Where Temple's bound loses for ¹Σ⁺, ³Σ⁺ and ³Π in BeH₂⁴⁺ (line with spacings R and 3R/2, R = 1.25 bohr)

Two electrons move in the continuum around fixed nuclei: H(1), H(2) and Be lie on a line in that order, with spacings R and 3R/2, where R = 1.25. In atomic units Ĥ = h₁ + h₂ + 1/r₁₂, with h = −∇²/2 − 1/r_H(1) − 1/r_H(2) − 4/r_Be. Energies omit the nuclear repulsion, 1/1.25 + 4/1.875 + 4/3.125 ≈ 4.213. The point group is C∞v, of whose rotations about the z axis only multiples of 45° are used to sort the states. In each of the sectors ¹Σ⁺ (totally symmetric), ³Σ⁺ and ³Π (transforming like x), the levels are E₀ ≤ E₁ ≤ …, with each multiplet counted once. How is a trial function's residual spread over kinetic energy, and what does weighting it gain?

Bounds are rounded outwards (lower ones and ρ down, upper ones up), and gaps and percentages come from the printed numbers. Gaps, w and w·m are rounded up, and shares of ‖r‖² down.

Certified lower bounds on the levels of h include −8.865 (1σ), −3.401 (2σ), −2.814 (1π), −2.637 (3σ), −2.498 (4σ), −1.820 (2π) and −1.429 (3π). Their sums bound the levels of Ĥ, as the repulsion is positive. Bazley's projection, 1/r₁₂ ≥ (Q r₁₂ Q)⁻¹ with Q spanned by the pairs of 45 orbitals, restores part of it:

sector | some low configurations without repulsion | Bazley's E₀ ≥ | Bazley's E₁ ≥
¹Σ⁺ | (1σ)² −17.730, 1σ 2σ −12.266, 1σ 3σ −11.502 | −15.536 | −11.591
³Σ⁺ | 1σ 2σ −12.266, 1σ 3σ −11.502, 1σ 4σ −11.363 | −11.626 | −10.817
³Π | 1σ 1π −11.679, 1σ 2π −10.685, 1σ 3π −10.294 | −10.848 | −10.218

For a normalized ψ of K symmetrized correlated Gaussians, λ = ⟨Ĥ⟩ is an upper bound and r = (Ĥ − λ)ψ is the residual. If λ < ρ ≤ E₁, then (Ĥ − E₀)(Ĥ − ρ) ≥ 0, which gives Temple's E₀ ≥ λ − ‖r‖²/(ρ − λ). Even with half its kinetic energy, h is certified to stay above −18.5. So with T the electrons' kinetic energy and any s > 0, Ĥ + c ≥ (T + s)/2 for c = 37 + s/2. Dividing the product by Ĥ + c discounts the residual's short wavelengths, and gives the weighted bound E₀ ≥ λ − μ(ρ + c)/(ρ − λ) for a certified μ ≥ 2⟨r|(T + s)⁻¹|r⟩. Both norms are rounded up far enough to cover the rounding of λ.

Both norms come from m(t) = ⟨r|exp(−tT)|r⟩, in which kinetic energies above about 1/t are damped: ‖r‖² = m(0), and μ must be at least 2∫exp(−st)m(t)dt over t > 0. That integrand is convex, so trapezoids overestimate it, and any μ ≥ Σ w·m will do. The weight w is exp(−st) times the lengths of the intervals beside t, with 2/s for the unbounded one. Each sector's first table has m for several bases, and that sum for the largest, all rounded up. Its second compares some smaller bases' gaps with their error, estimated by the height δ of their λ above the best one.

¹Σ⁺ has ρ = −11.591, s = 10 and c = 42:

t | m, K = 8 | m, K = 32 | m, K = 128 | w | w·m
0 | 39.5 | 6.25 | 1.21 | 5.00×10⁻⁸ | 6.05×10⁻⁸
5×10⁻⁸ | not computed | not computed | 0.374 | 2.00×10⁻⁷ | 7.48×10⁻⁸
2×10⁻⁷ | not computed | not computed | 0.101 | 9.50×10⁻⁷ | 9.60×10⁻⁸
1×10⁻⁶ | not computed | not computed | 0.0121 | 4.80×10⁻⁶ | 5.81×10⁻⁸
5×10⁻⁶ | not computed | 0.723 | 0.00206 | 1.90×10⁻⁵ | 3.92×10⁻⁸
2×10⁻⁵ | 21.4 | 0.223 | 0.000640 | 9.50×10⁻⁵ | 6.08×10⁻⁸
0.0001 | 9.29 | 0.0615 | 0.000177 | 0.000480 | 8.50×10⁻⁸
0.0005 | 2.10 | 0.0169 | 5.68×10⁻⁵ | 0.00190 | 1.08×10⁻⁷
0.002 | 0.614 | 0.00458 | 1.94×10⁻⁵ | 0.00932 | 1.81×10⁻⁷
0.01 | 0.101 | 0.000807 | 3.74×10⁻⁶ | 0.0435 | 1.63×10⁻⁷
0.05 | 0.0152 | 0.000135 | 3.64×10⁻⁷ | 0.116 | 4.23×10⁻⁸
0.2 | 0.00264 | 2.18×10⁻⁵ | 3.11×10⁻⁸ | 0.0474 | 1.48×10⁻⁹

The sum is at most 9.71×10⁻⁷. With μ = 9.71×10⁻⁷ and λ = −15.36665186 the gap is 9.71×10⁻⁷·30.409/3.77565186 ≤ 0.00000783, against Temple's 1.21/3.77565186 ≤ 0.321. So E₀ ∈ [−15.36665969, −15.36665186].

K | λ | δ | ‖r‖² | μ | Temple gap/δ | weighted gap/δ
1 | −13.964 | 1.40 | 135 | 2.50 | 41 | 23
2 | −15.028 | 0.339 | 119 | 0.710 | 102 | 19
4 | −15.276 | 0.0907 | 83.2 | 0.199 | 249 | 18
16 | −15.3656 | 0.00105 | 17.4 | 0.00256 | 4390 | 20

³Σ⁺ has ρ = −10.817, s = 10 and c = 42:

t | m, K = 16 | m, K = 64 | m, K = 256 | w | w·m
0 | 24.0 | 3.37 | 1.06 | 2.00×10⁻⁷ | 2.12×10⁻⁷
2×10⁻⁷ | not computed | not computed | 0.205 | 1.00×10⁻⁶ | 2.05×10⁻⁷
1×10⁻⁶ | not computed | not computed | 0.0365 | 4.80×10⁻⁶ | 1.76×10⁻⁷
5×10⁻⁶ | not computed | 0.554 | 0.00832 | 1.90×10⁻⁵ | 1.59×10⁻⁷
2×10⁻⁵ | not computed | 0.313 | 0.00276 | 9.50×10⁻⁵ | 2.63×10⁻⁷
0.0001 | 5.85 | 0.117 | 0.000884 | 0.000480 | 4.25×10⁻⁷
0.0005 | 1.56 | 0.0303 | 0.000287 | 0.00190 | 5.46×10⁻⁷
0.002 | 0.621 | 0.00855 | 0.000110 | 0.00932 | 1.03×10⁻⁶
0.01 | 0.155 | 0.00165 | 2.75×10⁻⁵ | 0.0435 | 1.20×10⁻⁶
0.05 | 0.0289 | 0.000266 | 3.84×10⁻⁶ | 0.116 | 4.46×10⁻⁷
0.2 | 0.00519 | 4.12×10⁻⁵ | 4.19×10⁻⁷ | 0.0474 | 1.99×10⁻⁸

The sum is at most 4.69×10⁻⁶. With μ = 4.69×10⁻⁶ and λ = −11.612922 the gap is 4.69×10⁻⁶·31.183/0.795922 ≤ 0.000184, against Temple's 1.06/0.795922 ≤ 1.34. So E₀ ∈ [−11.613106, −11.612922].

K | λ | δ | ‖r‖² | μ | Temple gap/δ | weighted gap/δ
2 | −11.270 | 0.343 | 75.0 | 0.548 | 483 | 110
4 | −11.482 | 0.131 | 53.0 | 0.156 | 608 | 56
8 | −11.559 | 0.0539 | 25.8 | 0.0564 | 645 | 44
16 | −11.600 | 0.0129 | 24.0 | 0.0243 | 2376 | 75

³Π has ρ = −10.218, s = 10 and c = 42 (its Gaussians also reach ³Φ, which Bazley's bound puts above −9.715):

t | m, K = 16 | m, K = 64 | m, K = 256 | w | w·m
0 | 13.7 | 2.60 | 1.43 | 1.00×10⁻⁶ | 1.43×10⁻⁶
1×10⁻⁶ | not computed | not computed | 0.113 | 5.00×10⁻⁶ | 5.65×10⁻⁷
5×10⁻⁶ | not computed | 0.238 | 0.0131 | 1.90×10⁻⁵ | 2.49×10⁻⁷
2×10⁻⁵ | 4.64 | 0.101 | 0.00489 | 9.50×10⁻⁵ | 4.65×10⁻⁷
0.0001 | 1.47 | 0.0324 | 0.00201 | 0.000480 | 9.65×10⁻⁷
0.0005 | 0.456 | 0.00979 | 0.000683 | 0.00190 | 1.30×10⁻⁶
0.002 | 0.143 | 0.00343 | 0.000222 | 0.00932 | 2.07×10⁻⁶
0.01 | 0.0317 | 0.000917 | 5.71×10⁻⁵ | 0.0435 | 2.49×10⁻⁶
0.05 | 0.00697 | 0.000199 | 1.15×10⁻⁵ | 0.116 | 1.34×10⁻⁶
0.2 | 0.00145 | 3.65×10⁻⁵ | 1.79×10⁻⁶ | 0.0474 | 8.49×10⁻⁸

The sum is at most 1.10×10⁻⁵. With μ = 1.10×10⁻⁵ and λ = −10.831205 the gap is 1.10×10⁻⁵·31.782/0.613205 ≤ 0.000571, against Temple's 1.43/0.613205 ≤ 2.34. So E₀ ∈ [−10.831776, −10.831205].

K | λ | δ | ‖r‖² | μ | Temple gap/δ | weighted gap/δ
2 | −10.492 | 0.339 | 72.2 | 0.531 | 777 | 182
4 | −10.737 | 0.0942 | 52.1 | 0.154 | 1066 | 100
8 | −10.810 | 0.0212 | 29.5 | 0.0290 | 2351 | 73

At most 2.72 m(t) of ‖r‖² can lie at kinetic energies T < 1/t, so the rest lies higher. That share is shown for the largest basis, using a lower bound on its ‖r‖². The table also gives the factors by which the error and the two norms fall as K grows, and the enclosure's width relative to the ionization energy (the ion's ground energy, from a separate trial function, less this level's upper bound: −8.855 + 15.366 = 6.511 for ¹Σ⁺, −8.855 + 11.612 = 2.757 for ³Σ⁺, −8.855 + 10.831 = 1.976 for ³Π).

sector | share of ‖r‖² | K | δ falls by | μ by | ‖r‖² by | width | seconds for the largest basis
¹Σ⁺ | 1 − 2.72·0.101/1.20 ≥ 77% at T > 5000000 | 2 → 16 | 323 | 277 | 6.8 | 0.00012% | 9.3
³Σ⁺ | 1 − 2.72·0.0365/1.05 ≥ 90% at T > 1000000 | 4 → 16 | 10 | 6.4 | 2.2 | 0.0067% | 27
³Π | 1 − 2.72·0.113/1.42 ≥ 78% at T > 1000000 | 2 → 8 | 16 | 18 | 2.4 | 0.029% | 38